A donor in a parabolic well and a perpendicular magnetic field

The confinement has ω_z = 2, and B = 3 lies along z. In effective atomic units and without spin, H = ½(p + A)² + 2z² − 1/r, with A = (−1.5y, 1.5x, 0). Enclose E, the lowest level with L_z = m = 0 and even parity under z → −z, in the 3D continuum.

Bounds, including intermediate ones, are rounded outwards (lower ones down, upper ones up). Gaps and percentages come from the printed numbers.

In this sector H = H₀ − 1/r with H₀ = ½p² + 1.125ρ² + 2z², where ρ² = x² + y². Its transverse frequency is 1.5. Its spectrum in the sector starts at E₀ = 1.5 + 0.5·2 = 2.5.

Dropping the harmonic terms leaves the Coulomb level n = 1, so E ≥ −1/2. By the diamagnetic inequality, 0.235(p + A)² − 1/r ≥ −0.5/0.47. The rest of H is at least 1.523, so E ≥ 0.459. Giving 0.26p² to the attraction puts its level n = 1 at −0.5/0.52. Then H₀ − 0.26p² starts at 2.5·√0.48 ≥ 1.732. Together, E ≥ 0.770. From above, the trial function e^(−λr) with nℓ = 1s has ⟨H⟩ = 0.5λ² − λ + 4.25/λ², and λ = 2 gives E ≤ 1.063.

To prove E ≥ ε, show that H − ε has no negative eigenvalue. For a share t of the kinetic energy, write H − ε = [t(p² + λ²)/2 − 1/r] + W. The bracket is diagonal in the Sturmians, which are Coulomb functions with the common exponent λ and ⟨1/r⟩ = 1. Its entries are tλn − 1, with n = radial nodes + ℓ + 1, so only the first few are negative. If W ≥ 0, then W ≥ WP(PWP)⁻¹PW for any projector P (Aronszajn), and with P on a few Sturmians that leaves a finite matrix. For one function φ, with w = ⟨s, Wφ⟩ on each Sturmian s, the determinant changes sign, so that one negative eigenvalue is lifted, if ⟨φ, Wφ⟩ + Σw²/(tλn − 1) < 0. Sturmians left out of a table have w = 0.

Take t = 0.363, λ = 2.5 and ε = 0.859. Then H₀ − 0.1815p² starts at 2.5·√0.637 ≥ 1.9953. That is at least ε + tλ²/2 = 1.993375, so W ≥ 0. For the single Sturmian φ with nℓ = 1s,
  Wφ = [1.5925/r − 3.984 + 1.125ρ² + 2z²]φ.
The table has each operator's element between s and φ at λ = 1. By scaling, w is their sum with the weights −3.984/2.5 = −1.5936, 1.125/2.5³ = 0.072 and 2/2.5³ = 0.128, plus 1.5925 for s = φ.
s (nℓ) | overlap | ρ² | z² | w | tλn − 1 | w²/(tλn − 1)
1s | 1 | 2 | 1 | 0.2709 | −0.0925 | −0.7934
2s | −√2/2 | −3√2 | −3√2/2 | 0.5498 | 0.815 | 0.3709
3s | 0 | 2√3 | √3 | 0.4711 | 1.7225 | 0.1288
3d | 0 | −√6 | √6 | 0.1372 | 1.7225 | 0.01093
4s | 0 | −1 | −1/2 | −0.1360 | 2.63 | 0.007033
4d | 0 | 1 | −1 | −0.05600 | 2.63 | 0.0012
The last column and ⟨φ, Wφ⟩ = 0.2709 add up to −0.0036 < 0. That lifts the bracket's only negative entry, so E ≥ 0.859.

Now P takes all Sturmians with n ≤ N. The upper bound is Rayleigh–Ritz's in the same shells, with its own λ, and both are checked in interval arithmetic.
N | functions | λ | t | lower | upper | gap/binding | seconds, given λ
1 | 1 | 2.5 | 0.363 | 0.860 | 1.07 | 0.13 | 0.009
2 | 2 | 3.5 | 0.2196 | 0.8624 | 0.909 | 0.029 | 0.01
3 | 4 | 2.8 | 0.3091 | 0.8661 | 0.880 | 0.0085 | 0.01
5 | 9 | 2.8 | 0.309 | 0.86639 | 0.86716 | 4.7e-4 | 0.01
7 | 16 | 4 | 0.1754 | 0.866497 | 0.866589 | 5.6e-5 | 0.02
10 | 30 | 5 | 0.1184 | 0.8665623 | 0.86656467 | 1.5e-6 | 0.02
14 | 56 | 6 | 0.084 | 0.8665644217 | 0.8665644251 | 2.1e-9 | 0.01
The binding energy obeys 1.6334355749 ≤ E₀ − E ≤ 1.6334355783, and relative gaps use its lower end. The earlier lower bounds fall short of the best upper one by 84% (free atom), 25% (diamagnetic inequality), 5.9% (shared kinetic energy) and 0.46% (one-function projection). For a host like InAs (mass 0.023, permittivity 15) the energy unit is 2.78 meV, so this level lies about 4.54 meV below E₀ at 1.66 T.

Keeping only the lowest angular momenta, at N = 7 and the same λ, with t searched afresh:
max ℓ | its weight in ψ at N = 14 (uncertified) | lower | upper
0 | 0.9974 | 0.8660 | 0.878
2 | 0.0025 | 0.866470 | 0.866654
4 | 8.1e-6 | 0.866497 | 0.866589

The best Ritz function's moments (uncertified), with the first trial's in brackets, are ⟨1/r⟩ ≈ 1.85 (2.00), ⟨ρ²⟩ ≈ 0.458 (0.500) and ⟨z²⟩ ≈ 0.190 (0.250).

Other levels, bounded the same way:
sector | level | lower | upper | level − E ≥ | ≤
m = 0, odd in z | 1 | 3.4593 | 3.4595 | 2.5927 | 2.5930
m = −1, even in z | 1 | 1.5148 | 1.5149 | 0.6482 | 0.6484
m = −1, odd in z | 1 | 3.7023 | 3.7024 | 2.8357 | 2.8359

The sector's lowest level of H + gρ² is concave in g, and its slope is the mean ⟨ρ²⟩. So the chords between lower bounds at ±g and E ≤ 0.8665644251 enclose that mean.
g | lower at g | lower at −g | mean ≥ | ≤
0.3 | 0.9978928665 | 0.7218813724 | 0.437 | 0.483
0.03 | 0.8802270334 | 0.8527703243 | 0.4554 | 0.4599
0.003 | 0.8679365293 | 0.8651909995 | 0.45736 | 0.45781
The magnetic moment is −dE/dB = −0.75⟨ρ²⟩, so it lies between −0.34336 and −0.34302.